Is the CCSD density matrix that of any state? H₂NBr with N–Br at 3.2 Å, (6e, 6o)

The model geometry is Cs, with these bond lengths in Å: N–Br 1.89; each N–H 1.02. Angles: H1–N–H2 105°, H1–N–Br 104°. From there N–Br is set to 3.2 Å, the pieces moving rigidly. H is the Coulomb Hamiltonian of 6 electrons in the 6 natural orbitals of a ¹A′ CASSCF/cc-pVDZ solution, with 19 inner orbitals (14 a′, 5 a″) kept full. This finite model is defined by its integrals in double precision, and its lower bounds say nothing about the continuum.

Orbitals (Cs labels; main atomic weights):
1 (a′): σ(N–H); N 2p 53%, H 1s 35%
2 (a″): σ(N–H); N 2p 59%, H 1s 40%
3 (a′): σ(N–Br); Br 4p 53%, N 2p 47%
4 (a′): σ*(N–Br); N 2p 52%, Br 4p 47%
5 (a′): σ*(N–H); H 1s 55%, N 2p 19%
6 (a″): σ*(N–H); H 1s 58%, N 2p 37%

The determinant Φ with occupations |222000⟩ lies at −2627.7894 hartree. E is H's lowest singlet eigenvalue, in millihartree (mEh) from there, and −E will be called the correlation energy. Which positivity conditions do the CCSD moments break, and does that take the CCSD energy below E?

Energy bounds are rounded outwards (lower ones down, upper ones up), and the Hartree–Fock, MP2, CCSD and CCSD(T) energies towards E. The bounds' gaps, and the percentages that follow, come from the printed numbers.

⟨H⟩ is linear in the one- and two-electron density matrices (the moments), so its minimum under conditions that every state obeys is a lower bound, here certified in interval arithmetic. The minimizing moments are called the optimum. With annihilators a, occupations n = a†a and their total N, ⟨B†B⟩ ≥ 0 for any linear combination B of monomials aa (D), a†a† (Q) or a†a (G). For aaa (T1) or a†aa (T2), the three-electron terms cancel in ⟨B†B + BB†⟩ ≥ 0. The moments are spin-invariant, and obey the sum rules ⟨X(N − 6)⟩ = ⟨XS_z⟩ = 0 for X = 1 or a†a.

Full CI (95 ¹A′ functions) gives a state Ψ with the leading weights |222000⟩ 0.646, |220200⟩ 0.330, |112011⟩ 0.0057, |202002⟩ 0.0035, |022020⟩ 0.0032, |110211⟩ 0.0032. Ψ proves E ≤ −191.422 and is numerically exact, so a lower bound's gap to that is its own slack. MP2, CCSD (iterated from the CISD amplitudes) and CCSD(T) are floating-point values for the same H, on the restricted Hartree–Fock solution that Φ relaxes to. Its HOMO–LUMO gap is 0.24 hartree. In mEh from Φ, it lies at −8.321, MP2 at −131.791, CCSD at −189.827 and CCSD(T) at −194.829.

The CCSD moments are symmetrized matrix elements between its left (Λ) and right states. They obey the sum rules and give its energy, but since the two states differ, squares need not be positive. Like the optima, they are uncertified. In this selection, n with no arrow counts both spins, and S is an orbital's spin.
rounded mean of | Ψ | CCSD | DQG+T1+T2 | DQG
n₁ | 1.978 | 1.978 | 1.978 | 1.973
n₂ | 1.976 | 1.977 | 1.976 | 1.974
n₃ | 1.322 | 1.313 | 1.323 | 1.322
n₄ | 0.678 | 0.687 | 0.678 | 0.678
n₅ | 0.024 | 0.023 | 0.024 | 0.027
n₆ | 0.022 | 0.022 | 0.022 | 0.026
a†₄↑a†₄↓a₃↓a₃↑ | −0.471 | −0.473 | −0.471 | −0.473
a†₆↑a†₆↓a₂↓a₂↑ | −0.073 | −0.073 | −0.073 | −0.081
a†₅↑a†₅↓a₁↓a₁↑ | −0.070 | −0.070 | −0.070 | −0.078
S₅·S₆ | −0.006 | −0.006 | −0.006 | −0.008

An eigenvalue is the least value of a condition's mean square over B with coefficients of norm 1. For the CCSD moments:
condition | eigenvalue | its operator B
D | −0.00065 | 0.57 a₄↓a₄↑ + 0.46 a₄↓a₃↑ − 0.46 a₄↑a₃↓ + 0.43 a₃↓a₃↑ − 0.19 a₅↓a₅↑ + …
Q | −0.00066 | 0.56 a†₃↑a†₃↓ − 0.49 a†₃↑a†₄↓ + 0.49 a†₃↓a†₄↑ + 0.42 a†₄↑a†₄↓ − 0.12 a†₁↑a†₁↓ + …
G | −0.0021 | 0.39 a†₃↑a₄↑ + 0.39 a†₃↓a₄↓ + 0.37 a†₂↑a₆↑ + 0.37 a†₂↓a₆↓ − 0.35 a†₁↑a₅↑ + …
T1 | −0.00070 | 0.71 a₅↑a₄↓a₃↑ − 0.49 a₅↑a₄↑a₃↓ − 0.33 a₄↓a₄↑a₁↑ − 0.22 a₃↓a₃↑a₁↑ − 0.21 a₅↓a₄↑a₃↑ + …
T2 | −0.0049 | 0.59 a†₃↓a₄↓a₄↑ − 0.46 n₄↓a₃↑ − 0.46 n₄↑a₃↑ + 0.33 n₃↓a₃↑ − 0.17 n₅↓a₃↑ + …

CCSD violates D, for example on orbitals 3 [σ(N–Br)] and 4 [σ*(N–Br)]. Take B₁ = a₃↓a₃↑, B₂ = a₄↓a₄↑ and B₃ = a₄↓a₃↑.
rounded mean of | Ψ | CCSD
B₁†B₁ = n₃↑n₃↓ | 0.65922 | 0.65466
B₂†B₂ = n₄↑n₄↓ | 0.33742 | 0.34172
B₃†B₃ = n₃↑n₄↓ | 0.00082 | 0.00071
B₁†B₂ = a†₃↑a†₃↓a₄↓a₄↑ | −0.47138 | −0.47303
B₁†B₃ = n₃↑a†₃↓a₄↓ | −0.00097 | −0.01060
B₂†B₃ = n₄↓a†₄↑a₃↑ | 0.00097 | 0.00717
For B = 8B₁ + 11B₂ + 7B₃, the last column gives ⟨B†B⟩ = 64×0.65466 + 121×0.34172 + 49×0.00071 − 176×0.47303 − 112×0.01060 + 154×0.00717 = −0.05515, against 0.13594 in Ψ.

CCSD violates Q, for example on orbitals 3 [σ(N–Br)] and 4 [σ*(N–Br)]. Take B₁ = a†₄↑a†₄↓, B₂ = a†₃↑a†₃↓ and B₃ = a†₃↑a†₄↓.
rounded mean of | Ψ | CCSD
B₁†B₁ = (1−n₄↑)(1−n₄↓) = 1 − n₄↑ − n₄↓ + n₄↑n₄↓ | 0.65916 | 0.65464
B₂†B₂ = (1−n₃↑)(1−n₃↓) = 1 − n₃↑ − n₃↓ + n₃↑n₃↓ | 0.33737 | 0.34170
B₃†B₃ = (1−n₃↑)(1−n₄↓) = 1 − n₃↑ − n₄↓ + n₃↑n₄↓ | 0.00077 | 0.00069
B₁†B₂ = a₄↓a₄↑a†₃↑a†₃↓ = a†₃↑a†₃↓a₄↓a₄↑ | −0.47138 | −0.47303
B₁†B₃ = −(1 − n₄↓)a†₃↑a₄↑ | 0.00097 | 0.01060
B₂†B₃ = −(1 − n₃↑)a†₄↓a₃↓ | −0.00097 | −0.00717
For B = 6B₁ + 8B₂ − 5B₃, the last column gives ⟨B†B⟩ = 36×0.65464 + 64×0.34170 + 25×0.00069 − 96×0.47303 − 60×0.01060 + 80×0.00717 = −0.02019, against 0.10761 in Ψ.

CCSD violates G, for example on orbitals 2 [σ(N–H)], 3 [σ(N–Br)], 4 [σ*(N–Br)] and 6 [σ*(N–H)]. Take B₁ = a†₆↓a₃↓ and B₂ = a†₂↑a₄↑.
rounded mean of | Ψ | CCSD
B₁†B₁ = n₃↓(1−n₆↓) = n₃↓ − n₃↓n₆↓ | 0.65384 | 0.64589
B₂†B₂ = (1−n₂↑)n₄↑ = n₄↑ − n₂↑n₄↑ | 0.00433 | 0.00038
B₁†B₂ = a†₃↓a₆↓a†₂↑a₄↑ = a†₂↑a†₃↓a₆↓a₄↑ | 0.01597 | 0.01727
In the last column the cross term's size exceeds the Cauchy–Schwarz limit √(0.64589×0.00038) = 0.01567. For B = B₁ − 30B₂, ⟨B†B⟩ = 0.64589 + 900×0.00038 − 60×0.01727 = −0.04831, against 3.59264 in Ψ.

CCSD violates T1, for example on orbitals 3 [σ(N–Br)], 4 [σ*(N–Br)] and 5 [σ*(N–H)]. Take B₁ = a₅↑a₄↓a₄↑, B₂ = a₅↑a₄↓a₃↑ and B₃ = a₅↑a₄↑a₃↓ (braces are anticommutators).
rounded mean of | Ψ | CCSD
{B₁†, B₁} = n₄↑n₄↓n₅↑ + (1−n₄↑)(1−n₄↓)(1−n₅↑) = 1 − n₄↑ − n₄↓ − n₅↑ + n₄↑n₄↓ + n₄↑n₅↑ + n₄↓n₅↑ | 0.65603 | 0.64391
{B₂†, B₂} = n₃↑n₄↓n₅↑ + (1−n₃↑)(1−n₄↓)(1−n₅↑) | 0.00117 | 0.00094
{B₃†, B₃} = n₃↓n₄↑n₅↑ + (1−n₃↓)(1−n₄↑)(1−n₅↑) | 0.00036 | 0.00043
{B₁†, B₂} = [n₄↓n₅↑ − (1−n₄↓)(1−n₅↑)]a†₄↑a₃↑ = −(1 − n₄↓ − n₅↑)a†₄↑a₃↑ | 0.00103 | 0.01053
{B₁†, B₃} = −[n₄↑n₅↑ − (1−n₄↑)(1−n₅↑)]a†₄↓a₃↓ = (1 − n₄↑ − n₅↑)a†₄↓a₃↓ | −0.00102 | −0.01068
{B₂†, B₃} = [n₅↑ + (1−n₅↑)]a†₃↑a†₄↓a₄↑a₃↓ = a†₃↑a†₄↓a₄↑a₃↓ | 0.00018 | 0.00046
For B = B₁ − 17B₂ + 25B₃, the last column gives ⟨B†B + BB†⟩ = 0.64391 + 289×0.00094 + 625×0.00043 − 34×0.01053 − 50×0.01068 − 850×0.00046 = −0.09870, against 0.98014 in Ψ.

CCSD violates T2, for example on orbitals 2 [σ(N–H)], 3 [σ(N–Br)] and 4 [σ*(N–Br)]. Take B₁ = a†₃↓a₄↓a₄↑, B₂ = n₂↑a₃↑, B₃ = n₄↑a₃↑ and B₄ = n₄↓a₃↑, with {B₁†, B₂} = 0.
rounded mean of | Ψ | CCSD
{B₁†, B₁} = (1−n₃↓)n₄↑n₄↓ + n₃↓(1−n₄↑)(1−n₄↓) = n₃↓ − n₃↓n₄↑ − n₃↓n₄↓ + n₄↑n₄↓ | 0.9965 | 0.9963
{B₂†, B₂} = n₂↑n₃↑ + n₂↑(1−n₃↑) | 0.9881 | 0.9883
{B₃†, B₃} = n₃↑n₄↑ + (1−n₃↑)n₄↑ | 0.3391 | 0.3435
{B₄†, B₄} = n₃↑n₄↓ + (1−n₃↑)n₄↓ | 0.3391 | 0.3435
{B₁†, B₃} = a†₄↑a₄↑a₃↑a†₄↑a†₄↓a₃↓ = −a†₄↑a†₄↓a₃↓a₃↑ | 0.4714 | 0.4730
{B₁†, B₄} = a†₄↓a₄↓a₃↑a†₄↑a†₄↓a₃↓ = −a†₄↑a†₄↓a₃↓a₃↑ | 0.4714 | 0.4730
{B₂†, B₃} = n₂↑n₃↑n₄↑ + n₂↑(1−n₃↑)n₄↑ = n₂↑n₄↑ | 0.3348 | 0.3432
{B₂†, B₄} = n₂↑n₃↑n₄↓ + n₂↑(1−n₃↑)n₄↓ = n₂↑n₄↓ | 0.3348 | 0.3434
{B₃†, B₄} = n₃↑n₄↑n₄↓ + (1−n₃↑)n₄↑n₄↓ = n₄↑n₄↓ | 0.3374 | 0.3417
For B = 11B₁ + 8B₂ − 11B₃ − 12B₄, the last column gives ⟨B†B + BB†⟩ = 121×0.9963 + 64×0.9883 + 121×0.3435 + 144×0.3435 − 242×0.4730 − 264×0.4730 − 176×0.3432 − 192×0.3434 + 264×0.3417 = −0.6342, against 1.0152 in Ψ.

The lower bounds L are:
conditions | L | gap over −E | seconds
DQ | −489.509 | 156% | 0.08
DQG | −197.165 | 3.0% | 0.2
DQG+T1 | −192.264 | 0.44% | 0.3
DQG+T1+T2 | −191.534 | 0.059% | 0.9
Each comes with an identity ⟨H⟩ − L = a sum of squares, which holds for any moments that obey the sum rules. Split by condition, the certificates found give, in mEh:
certificate | moments | D | Q | G | T1 | T2 | rounding | ⟨H⟩ − L
DQ | Ψ | 118.816 | 179.270 | – | – | – | 0.001 | 298.087
DQ | CCSD | 118.172 | 181.510 | – | – | – | 0.000 | 299.682
DQG | Ψ | 0.703 | 0.650 | 4.389 | – | – | 0.001 | 5.743
DQG | CCSD | 0.602 | 0.535 | 6.202 | – | – | −0.001 | 7.338
DQG+T1 | Ψ | 0.018 | 0.038 | 0.378 | 0.407 | – | 0.001 | 0.842
DQG+T1 | CCSD | −0.048 | 0.088 | 2.008 | 0.389 | – | 0.000 | 2.437
DQG+T1+T2 | Ψ | 0.002 | 0.001 | 0.054 | 0.000 | 0.053 | 0.002 | 0.112
DQG+T1+T2 | CCSD | 0.005 | 0.040 | 0.618 | 0.001 | 1.044 | −0.001 | 1.707

CCSD is at least 1.595 mEh above E (about 0.83% of −E), although no state has its moments. DQG+T1 already shows that CCSD(T) is below E, and DQG+T1+T2 puts it at least 3.295 mEh below (about 1.7% of −E). MP2 is at least 59.631 mEh above E (about 31% of −E).